Order of two Bloch levels at Γ in a simple cubic lattice with space group P4̄3n

A particle in the infinite continuum has H = −∇² + V, with

V = −0.3 C₁ − C₂
C₁ = cos 2x cos y − cos 2x cos z + cyclic
C₂ = sin 2x sin y sin z + cyclic

Lengths are in units of a/2π and energies of (2πħ/a)²/2m, for a cube of side a. Reciprocal vectors G = (h, j, l) have integer entries, and |G|² = h² + j² + l².

At Bloch vector k = (0, 0, 0), sector A is odd under (x, y, z) → (z + π, y + π, x + π) and (−x + π, z + π, −y + π). Sector B is odd under (−z + π, y + π, −x + π) and (−x, −y, z). Bound their lowest levels, E_A and E_B, and Δ = E_B − E_A. “+ cyclic” adds the two images, under x → y → z → x, of all the terms before it in its sum.

Bounds are rounded outwards (lower ones down, upper ones up), and each term in a sum's upper bound is rounded up. Percentages and bounds on Δ come from the printed numbers.

Term by term V ≥ −(0.3×6 + 1×3) = −4.8, and subdividing the cell proves V ≥ v = −1.95.

Sector A has symmetrized waves of kinetic energy 1, 3, 3, …, of which five are needed.

function | kinetic energy t | mean square
f₁ = cos x + cos y + cos z | 1 | 3/2
f₂ = sin x sin y sin z | 3 | 1/8
f₃ = sin 2x sin 2y sin z + cyclic | 9 | 3/8
f₄ = cos 3x cos y − cos 3x cos z + cyclic | 10 | 3/2
f₅ = sin 3x sin y sin z + cyclic | 11 | 3/8

C₁f₁ = (1/2) f₄
C₂f₁ = (3/2) f₂ + f₃ + (1/2) f₅
Vf₁ = −1.5 f₂ − f₃ − 0.15 f₄ − 0.5 f₅

So f₁ has energy θ = 1, and squared couplings (after normalization) w₂ = 1.5²/12 = 0.1875, w₃ = 1²/4 = 0.25, w₄ = 0.15² = 0.0225 and w₅ = 0.5²/4 = 0.0625. Orthogonal to f₁, H ≥ t + v ≥ 3 − 1.95 = 1.05. By the Schur complement, any E below 1.05 with Σ w/(t + v − E) ≤ θ − E is a lower bound. At E = 0.56 the sum is 0.1875/0.49 + 0.25/6.49 + 0.0225/7.49 + 0.0625/8.49 ≤ 0.383 + 0.039 + 0.004 + 0.008 = 0.434, and θ − E = 0.44, so E_A ≥ 0.56. Temple's inequality, with variance Σw = 0.5225 and the second level at least 1.05, gives 1 − 0.5225/0.05 ≥ −9.45. V averages 0 in f₂, so f₁ + u f₂ has energy (1 − 0.25 u + 0.25 u²)/(1 + (1/12) u²), and u = 0.72 gives E_A ≤ 0.92.

Sector B starts at t = 1, 2, 3, …, of which nine are needed.

function | t | mean square
g₁ = sin y | 1 | 1/2
g₂ = cos x sin y − sin y cos z | 2 | 1/2
g₃ = sin x cos y sin z | 3 | 1/8
g₄ = sin 2x sin z + sin x sin 2z | 5 | 1/2
g₅ = cos 2x sin y cos z − cos x sin y cos 2z | 6 | 1/4
g₆ = cos 2x sin 2y − sin 2y cos 2z | 8 | 1/2
g₇ = sin 2x cos 2y sin z + sin x cos 2y sin 2z | 9 | 1/4
g₈ = cos x sin 3y − sin 3y cos z | 10 | 1/2
g₉ = sin x cos 3y sin z | 11 | 1/8

C₁g₁ = (1/2) g₂ − g₅ + (1/2) g₆ − (1/2) g₈
C₂g₁ = (1/2) g₃ + (1/2) g₄ − (1/2) g₇ − (1/2) g₉
Vg₁ = −0.15 g₂ − 0.5 g₃ − 0.5 g₄ + 0.3 g₅ − 0.15 g₆ + 0.5 g₇ + 0.15 g₈ + 0.5 g₉

Here θ = 1, and w₂ = 0.15² = 0.0225, w₃ = 0.5²/4 = 0.0625, w₄ = 0.5² = 0.25, w₅ = 0.3²/2 = 0.045, w₆ = 0.15² = 0.0225, w₇ = 0.5²/2 = 0.125, w₈ = 0.15² = 0.0225 and w₉ = 0.5²/4 = 0.0625. E must stay below 2 − 1.95 = 0.05. At E = 0.02 the sum is 0.0225/0.03 + 0.0625/1.03 + 0.25/3.03 + 0.045/4.03 + 0.0225/6.03 + 0.125/7.03 + 0.0225/8.03 + 0.0625/9.03 ≤ 0.750 + 0.061 + 0.083 + 0.012 + 0.004 + 0.018 + 0.003 + 0.007 = 0.938, and θ − E = 0.98, so E_B ≥ 0.02. Temple fails, as 0.05 ≤ θ. V averages 0 in g₄, so g₁ + u g₄ has energy (1 − u + 5 u²)/(1 + u²), and u = 0.12 gives E_B ≤ 0.94.

So far −0.9 ≤ Δ ≤ 0.38, which leaves the order open. Now let P project on a sector's n functions of least kinetic energy, listed above or not. Ritz's upper bound ignores the rest. Schur's lower bound keeps the couplings to them, but lowers V to −1.95 among them. Aronszajn's lowers W = V + 1.95 ≥ 0 to WP(PWP)⁻¹PW, and also bounds the second level, which Temple's inequality needs.

sector | n | Ritz (upper) | Schur | Aronszajn | Temple | (upper − best lower)/splitting | time
A | 1 | 1.00 | 0.56 | 0.61 | −9.46 | 2555% | 5 ms
A | 3 | 0.911 | 0.854 | 0.857 | 0.711 | 354% | 4 ms
A | 7 | 0.877 | 0.864 | 0.864 | 0.829 | 85% | 4 ms
A | 16 | 0.86689 | 0.86676 | 0.86677 | 0.86580 | 0.79% | 4 ms
A | 39 | 0.86677769 | 0.86677750 | 0.86677750 | 0.86677472 | 0.0012% | 7 ms
B | 1 | 1.00 | 0.02 | 0.03 | no bound | 6355% | 4 ms
B | 4 | 0.95 | 0.79 | 0.80 | 0.36 | 983% | 4 ms
B | 9 | 0.880 | 0.843 | 0.844 | 0.635 | 236% | 5 ms
B | 22 | 0.8525 | 0.8513 | 0.8513 | 0.8392 | 7.9% | 7 ms
B | 54 | 0.851541 | 0.851512 | 0.851513 | 0.850894 | 0.18% | 15 ms
B | 125 | 0.85151505 | 0.85151494 | 0.85151494 | 0.85151120 | 0.00072% | 38 ms

Hence −0.01526275 ≤ Δ ≤ −0.01526245, and B is lower. Among all the levels at this k (uncertified), E_A is band 5 and E_B is shared by bands 2 to 4.

First-order perturbation theory gives Δ = 0, missing the splitting. Second order gives 1 − 0.1875/2 − 0.25/8 − 0.0225/9 − 0.0625/10 ≈ 0.86625 for A, which is provably too low, by about 3.5% of |Δ|. For B it gives 1 − 0.0225/1 − 0.0625/2 − 0.25/4 − 0.045/5 − 0.0225/7 − 0.125/8 − 0.0225/9 − 0.0625/10 ≈ 0.84716, which is provably too low, by about 29% of |Δ|.

Against E_B ≈ 0.85151, at n = 9 the Ritz value, 0.87964, is 0.02813 too high and the Schur bound, 0.84374, is 0.00777 too low. The omitted part of the state has mean kinetic energy 9.5 and mean potential −0.2 (uncertified), where the bound assumes −1.95. Giving every omitted function the least of their kinetic energies, 8, makes the Schur bound 0.83297, which multiplies its error by 2.4. Using the floor −4.8 instead makes the Schur bound 0.81581, which multiplies its error by 4.6.